Foreseeing from small pieces where a 2-RDM bound needs help: 8 electrons in 7 orbitals of carbonyl ylide with its C3–H7 bond stretched to 1.20 Å

Carbonyl ylide (C₂H₄O, SMILES C=[O+][CH2-], with its heavy atoms numbered from the left), with its C3–H7 bond stretched from 1.07 to 1.20 Å. Bond lengths in Å: C1–O, O–C3 1.29. We keep 8 electrons in 7 localized RHF/6-31G orbitals, and freeze the other 16. Filled in the mean field: 1 = σ(O–C3), 2 = σ(C3–H7), 3 = π(C1–O–C3), 4 = p(C1) − p(C3). Empty: 5 = π*(C1–O–C3), 6 = σ*(C3–H7), 7 = σ*(O–C3).

H = Σ h_pq E_pq + ½ Σ (pq|rs)(E_pq E_rs − δ_qr E_ps), where E_pq = a_p†a_q + b_p†b_q, and a and b annihilate up and down electrons. Our bounds are for this finite model, defined by these rounded integrals, with h_pq = h_qp, (pq|rs) = (qp|rs) = (rs|pq) and all others zero. Repulsion integrals under 12 were replaced by their mean field. All energies are in millihartree.
h11 = −4744, h22 = −3278, h33 = −3645, h44 = −2631, h55 = −2894, h66 = −2536, h77 = −3235, h12 = −121, h16 = −6, h17 = −181, h26 = −443, h27 = 136, h34 = 245, h35 = 404, h45 = 379, h67 = 78
(11|11) = 886, (11|22) = 383, (11|33) = 611, (11|44) = 375, (11|55) = 492, (11|66) = 393, (11|77) = 731, (22|22) = 654, (22|33) = 296, (22|44) = 319, (22|55) = 324, (22|66) = 618, (22|77) = 438, (33|33) = 594, (33|44) = 353, (33|55) = 470, (33|66) = 298, (33|77) = 523, (44|44) = 381, (44|55) = 385, (44|66) = 315, (44|77) = 380, (55|55) = 446, (55|66) = 324, (55|77) = 465, (66|66) = 631, (66|77) = 445, (77|77) = 690
(13|13) = 63, (14|14) = 12, (15|15) = 22, (16|16) = 12, (17|17) = 172, (24|24) = 22, (25|25) = 18, (26|26) = 160, (27|27) = 27, (34|34) = 54, (35|35) = 119, (37|37) = 23, (45|45) = 137, (46|46) = 13, (47|47) = 17, (56|56) = 12, (57|57) = 26, (67|67) = 27
(11|16) = −16, (11|17) = 120, (11|26) = 98, (11|27) = −45, (11|34) = −55, (11|35) = −140, (11|45) = −70, (11|67) = −23, (22|12) = 13, (22|16) = 23, (22|17) = −69, (22|26) = 13, (22|34) = −78, (22|35) = 18, (22|45) = −129, (33|16) = −12, (33|17) = 117, (33|26) = 58, (33|27) = −29, (33|35) = −151, (33|67) = −15, (44|17) = −21, (44|26) = 67, (44|35) = 25, (55|17) = 43, (55|26) = 72, (55|27) = −15, (55|35) = −53, (66|16) = 20, (66|17) = −71, (66|34) = −75, (66|35) = 16, (66|45) = −125, (77|17) = 32, (77|26) = 119, (77|27) = −27, (77|34) = −69, (77|35) = −83, (77|45) = −106
(12|17) = −13, (12|27) = −13, (12|67) = −12, (13|14) = −18, (13|15) = −23, (13|37) = 17, (13|47) = 14, (13|57) = −35, (14|47) = −13, (14|57) = 14, (15|37) = −21, (16|17) = −12, (16|67) = −14, (17|26) = −32, (17|34) = 33, (17|35) = −99, (17|45) = 53, (17|67) = −12, (24|25) = −20, (24|46) = 15, (24|56) = −14, (25|46) = −14, (25|56) = 13, (26|34) = −24, (26|45) = −41, (27|35) = 13, (27|67) = 23, (34|45) = 83, (46|56) = −13, (47|57) = −16

We want to raise a lower bound on the energy E of the lowest singlet. In a large molecule, trying every condition would be too slow. Can small pieces of it, as in the method of increments, tell us which to add? The variational 2-RDM (two-electron reduced density matrix) lower bound, or bootstrap, is a semidefinite program. Its unknowns are the one- and two-body moments (expectation values), and it minimizes ⟨H⟩ under conditions that the true state meets. The moments that it finds, the minimizer, need not be those of any state. They can be taken real, and averaged over spin rotations and the changes of orbitals' signs that leave H unchanged. We start with the sum rules ⟨N⟩ = 8, ⟨E_pq N⟩ = 8⟨E_pq⟩ and ⟨S²⟩ = 0, and with ⟨O†O⟩ ≥ 0 for every O that removes two electrons (the P condition), adds two (Q) or moves one (G). At each step we try several further conditions, and keep the cheapest that gains at least half as much as the best.

For orbital 1, say, α1 = a1†a1, β1 = b1†b1, α1′ = 1 − α1, n1 = E11, m1 = 2 − n1, S1 is its spin, and z1, s1 and d1 project on zero, single and double occupation. A configuration lists the number of electrons in each orbital. The upper bound comes from a truncated configuration-interaction (CI) trial state, here multireference CISD (up to two electrons moved from 2222000, 2220200 or 2022020), at −17140.757. Its main configurations, with their weights rounded down, are 2222000 87.3%, 2220200 9.2%, 2022020 0.97%, 2202200 0.54%, 1212101 0.52%, 2121110 0.30%. We build several such states with the help of full CI, which is affordable here, and pick one with a small error. Full CI also guides the search, by showing how much is left to gain. Numbers are computed in floating point unless they are called proved. Proved bounds are rounded outwards. Unproved energies and gains can be off by 1 in their last digit, as we round them so that they add up. Working uses the printed numbers, an expectation value given without working uses the unrounded moments, and a 0 may be a small number rounded.

We group each empty orbital with the filled one with which it has the largest exchange integral (pq|pq), which gives {1,7}, {2,6}, {3} and {4,5}. A piece is a few of these groups, with the other orbitals frozen at their mean-field occupations. P, Q and G are exact for two electrons or two holes, so the error starts with pairs of groups. We compare them with the lowest singlet of each such piece that has two to four empty orbitals.
piece | filled orbitals | largest integral that excites both | gap
{1,2,6,7} | σ(O–C3) and σ(C3–H7) | (17|26) = −32 | 0.409
{1,4,5,7} | σ(O–C3) and orbital 4 | (17|45) = 53 | 1.555
{2,4,5,6} | σ(C3–H7) and orbital 4 | (26|45) = −41 | 1.776
If these errors simply added, the whole bound's would be 3.740.

Step 1. P, Q and G give −17149.904, which leaves a gap of 9.147. We show a few of the moments, rounded, in units of 10⁻⁴. We mostly pick ones that differ a lot from the trial state's, or that a test below depends on.
moment | meaning | trial state | minimizer
d6 | σ*(C3–H7) doubly occupied | 111 | 148
m2n6 | holes in σ(C3–H7) times electrons in σ*(C3–H7) | 479 | 592
m4n6 | holes in orbital 4 times electrons in σ*(C3–H7) | 81 | 305
n6n7 | electrons in σ*(C3–H7) times electrons in σ*(O–C3) | 9 | 186
S5·S6 | spin correlation of π*(C1–O–C3) and σ*(C3–H7) | −23 | −35
E71² | a pair from σ(O–C3) to σ*(O–C3) | −1137 | −1284
E51E73 | electrons from σ(O–C3) to π*(C1–O–C3) and from π(C1–O–C3) to σ*(O–C3) | −282 | −51
Against the trial state, the minimizer changes the terms of H that move no electrons by +13.58. Among the others, it saves most on moving two electrons from σ(O–C3) and π(C1–O–C3) to π*(C1–O–C3) and σ*(O–C3) (−3.49), then a pair from σ(O–C3) to σ*(O–C3) (−2.52), then a pair from σ(C3–H7) to σ*(C3–H7) (−2.40).
With K = n5 + n6 + n7 electrons excited, ⟨K(K − 1)⟩/⟨K⟩ would be 1 for double excitations alone. It is 1.07 in the trial state and 1.39 in the minimizer, whose excitations come in larger bunches.

To find the numbered tests, we scan thousands of simple inequalities at the minimizer, and pick a few that it breaks, favouring short ones with a large estimated gain.

(1) X = α5 + α6 − β6 takes integer values, so X(X − 1) ≥ 0.
⟨½X(X − 1)⟩ = ⟨β6 + α5α6 − α5β6 − α6β6⟩ = 159 + 59 − 83 − 148 = −13, which is impossible. The trial state gives 4.1.

Erdahl's T1 condition is ⟨O†O + OO†⟩ ≥ 0 for any sum O of products of three annihilators. The three-body terms cancel.
(2) This tests the amplitude for moving two electrons from σ(C3–H7) and π*(C1–O–C3) to orbital 4 and σ*(C3–H7) with the T1 operators u = a2b4a6 and v = a2b2a5, writing (u,v) for ⟨u†v + vu†⟩.
(u,u) = ⟨α2β4α6 + α2′β4′α6′⟩ = ⟨α6 + α2′β4′ − α2′α6 − β4′α6⟩ = 159 + 62 − 151 − 81 = −11, which is already impossible
(v,v) = ⟨α2β2α5 + α2′β2′α5′⟩ = ⟨α5 + α2′β2′ − α2′α5 − β2′α5⟩ = 1136 + 141 − 50 − 57 = 1170
(u,v) = ⟨a6†b4†b2a5⟩ = 172
For O = 6u − v, (O,O) = 36(−11) + 1170 − 12(172) = −1290, which is impossible. The trial state gives 420.

T2 is like T1, but for products of a creator followed by two annihilators. Braces limit O to some orbitals. Doublet or quartet limits O to that spin. We can ask that a few orbitals have a positive reduced density matrix, with only the electron numbers and spins that the other orbitals can complete. Its higher moments are new unknowns, shared with any other condition on those orbitals.
A condition's cost is its number of Lagrange multipliers: one for an equation or inequality, and r(r + 1)/2 for each spin block with r rows, which makes 3724 for P, Q and G. Its gain is the rise in the bound when we add it and solve again. Its gain in its piece is defined in the same way, for the piece made of its own orbitals, with the conditions kept so far that lie there.
condition | cost | gain in its piece | gain
T1 on {1,2,6,7} | 220 | 0.399 | 1.127
T1 on {1,4,5,7} | 220 | 1.110 | 0.040
quartet T2 on {1,2,6,7} | 300 | 0.399 | 1.106
quartet T2 on {1,4,5,7} | 300 | 1.110 | 0.358
quartet T2 on {2,4,5,6} | 300 | 1.699 | 2.039
density matrix of {2,4,5,6} | 902 | 1.776 | 2.415
We keep quartet T2 on {2,4,5,6}, and the gap falls to 7.108.

Step 2.
moment | meaning | trial state | minimizer
z1 | σ(O–C3) empty | 34 | 48
m2n7 | holes in σ(C3–H7) times electrons in σ*(O–C3) | 18 | 216
n6n7 | electrons in σ*(C3–H7) times electrons in σ*(O–C3) | 9 | 208
S3·S7 | spin correlation of π(C1–O–C3) and σ*(O–C3) | 11 | 31
E51E73 | electrons from σ(O–C3) to π*(C1–O–C3) and from π(C1–O–C3) to σ*(O–C3) | −282 | −57
⟨K(K − 1)⟩/⟨K⟩ is 1.33, against 1.07 in the trial state.

The negative eigenvalues of the whole T1 matrix, over spin orbitals, add up to −1294 in those units, with most weight on products of the orbitals 246 (13%), 127 (8%), 137 (7%) and 357 (7%). Those of T2 add up to −7361, led by 7†56 (2%), 5†27 (2%), 5†26 (2%) and 7†57 (2%).

(3) The spin of σ*(O–C3) can couple to π(C1–O–C3) only while that holds one electron, and S3·S7 is −¾ in a singlet and ¼ in a triplet. So S3·S7 ≤ ¼ s3.
⟨¼ s3 − S3·S7⟩ = ¼(80) − 31 = −11, which is impossible. The trial state gives 6.5.

(4) W = S1·S7 − S1·S5 vanishes unless σ(O–C3) has an unpaired electron. If only orbital 7 has one too, W ≥ −¾, and if only 5 has, W ≥ −¼. If both have, W is 0 in the quartet and ±½√3 in the doublets. So, rounding down, W ≥ −⅞ s1.
⟨⅞ s1 + S1·S7 − S1·S5⟩ = ⅞(96) + (−67) − 36 = −19, which is impossible. The trial state gives 4.5.

T2′ extends T2 by letting each of its two squares add its own single annihilators, on any of the same orbitals, to O.
condition | cost | gain in its piece | gain
quartet T2 on {1,2,6,7} | 300 | 0.399 | 0.639
density matrix of {1,4,5,7} | 902 | 1.555 | 0.574
density matrix of {2,4,5,6} | 902 | 0.078 | 0.376
T1 on {1,2,4,5,6,7} | 2695 | 2.488 | 1.816
T2′ on {1,2,6,7} | 2928 | 0.409 | 1.004
T2′ on {1,4,5,7} | 2928 | 1.549 | 0.381
T2′ on {2,4,5,6} | 2928 | 0.065 | 0.140
The last addition has cut the gain of the density matrix of {2,4,5,6} from 2.415 to 0.376. We keep T1 on {1,2,4,5,6,7}, and the gap falls to 5.292.

Step 3.
moment | meaning | trial state | minimizer
z3 | π(C1–O–C3) empty | 57 | 83
m2m3 | holes in σ(C3–H7) times holes in π(C1–O–C3) | 9 | 95
m3n6 | holes in π(C1–O–C3) times electrons in σ*(C3–H7) | 5 | 96
S3·S7 | spin correlation of π(C1–O–C3) and σ*(O–C3) | 11 | 30
E71E53 | electrons from σ(O–C3) to σ*(O–C3) and from π(C1–O–C3) to π*(C1–O–C3) | 1306 | 1422

(5) W = 3 S3·S5 − 5 S3·S7 vanishes unless π(C1–O–C3) has an unpaired electron. If only orbital 5 has one too, W ≥ −9/4, and if only 7 has, W ≥ −5/4. If both have, W is −½ in the quartet and −3 or 4 in the doublets. So W ≥ −3 s3.
⟨3 s3 + 3 S3·S5 − 5 S3·S7⟩ = 3(66) + 3(−51) − 5(30) = −105, which is impossible. The trial state gives 19.8.

From here on, if no candidate gains much, we also try T2′ on one or two pieces of three groups, which we pick by an estimate on the whole molecule.
condition | cost | gain in its piece | gain
T1 on {1,4,5,7} | 220 | 1.110 | 0.000
quartet T2 on {1,2,6,7} | 300 | 0.399 | 0.067
T1 on {1,2,3,6,7} | 875 | 0.387 | 0.254
T1 on {1,3,4,5,7} | 875 | 0.935 | 0.583
T2′ on {1,2,6,7} | 2928 | 0.409 | 0.150
T2′ on {1,3,4,5,7} | 10455 | 1.751 | 1.453
T2′ on {1,2,4,5,6,7} | 30201 | 1.142 | 1.927
We keep T2′ on {1,3,4,5,7}, and the gap falls to 3.839.

Step 4.
moment | meaning | trial state | minimizer
m2m3 | holes in σ(C3–H7) times holes in π(C1–O–C3) | 9 | 78
m2n5 | holes in σ(C3–H7) times electrons in π*(C1–O–C3) | 94 | 154
m2n6 | holes in σ(C3–H7) times electrons in σ*(C3–H7) | 479 | 513
m3n6 | holes in π(C1–O–C3) times electrons in σ*(C3–H7) | 5 | 79
E71E53 | electrons from σ(O–C3) to σ*(O–C3) and from π(C1–O–C3) to π*(C1–O–C3) | 1306 | 1414
Against the trial state, the minimizer changes the terms of H that move no electrons by +7.62. Among the others, it saves most on moving two electrons from σ(O–C3) and π(C1–O–C3) to π*(C1–O–C3) and σ*(O–C3) (−2.25), then two electrons from σ(C3–H7) and orbital 4 to π*(C1–O–C3) and σ*(C3–H7) (−1.56), then a pair from σ(O–C3) to σ*(O–C3) (−1.07).

The negative eigenvalues of T1 add up to −249, led by 256 (17%), 357 (7%), 367 (6%) and 246 (6%). Those of T2 add up to −1979, led by 2†25 (3%), 4†45 (2%), 5†26 (2%) and 2†26 (2%).

(6) This tests the amplitude for moving two electrons from σ(C3–H7) and π*(C1–O–C3) to π(C1–O–C3) and σ*(O–C3) with the T1 operators u = a2a5a6, v = a1a3a7 and w = a3a6a7.
(u,u) = ⟨α2α5α6 + α2′α5′α6′⟩ = ⟨α2′ − α2′α5 − α2′α6 + α5α6⟩ = 144 − 37 − 132 + 26 = 1
(v,v) = ⟨α1α3α7 + α1′α3′α7′⟩ = ⟨α7 + α1′α3′ − α1′α7 − α3′α7⟩ = 99 + 15 − 86 − 22 = 6
(w,w) = ⟨α3α6α7 + α3′α6′α7′⟩ = ⟨α3′ − α3′α6 − α3′α7 + α6α7⟩ = 112 − 21 − 22 + 19 = 88
(u,v) = 0
(u,w) = ⟨−a3†a7†a5a2⟩ = 15
(v,w) = ⟨a6†a1α3′ − a6†a1α7⟩ = −20 − 0 = −20
For O = 4u − 3v − w, (O,O) = 16(1) + 9(6) + 88 − 24(0) − 8(15) + 6(−20) = −82, which is impossible. The trial state gives 75.

condition | cost | gain in its piece | gain
T1 on {1,4,5,7} | 220 | 1.110 | 0.000
T1 on {2,4,5,6} | 220 | 0.000 | 0.000
quartet T2 on {1,2,3,6,7} | 1275 | 0.404 | 0.089
quartet T2 on {2,3,4,5,6} | 1275 | 0.225 | 0.083
T2′ on {1,2,6,7} | 2928 | 0.409 | 0.159
T2′ on {1,2,4,5,6,7} | 30201 | 1.142 | 1.140
We keep T2′ on {1,2,4,5,6,7}, and the gap falls to 2.699.

In one more step we solve with 9 conditions, but the one that we would keep narrows the gap by only 2%. We stop without it.

At three of the four steps, a condition with the largest gain in its piece also gained most in the whole. These four additions cost 43651. Leaving out each addition in turn would lose 0.000, 0.003, 0.666 and 1.140. So quartet T2 on {2,4,5,6} could now be dropped. For comparison, P, Q and G would leave 3.711 with all of T1 at a cost of 6958, or 1.293 with all of T2′ at a cost of 74781.

For the conditions that we kept, the Lagrange multipliers write H as a constant plus terms with nonnegative expectation values (a sum-of-squares certificate, too long to print). Rounding them and the trial state, checking in exact arithmetic and rounding the result outwards proves −17143.456 ≤ E ≤ −17140.756.
Evaluating the certificate in the trial state shows where the remaining gap is, rounded so as to add up: 0.026 in P, 0.265 in Q, 1.329 in G, 0.006 in T1 on {1,2,4,5,6,7}, 0.554 in T2′ on {1,3,4,5,7} and 0.519 in T2′ on {1,2,4,5,6,7}. The other condition has under 0.001. Full CI gives −17141.827, so 1.070 of the gap is the trial state's own error.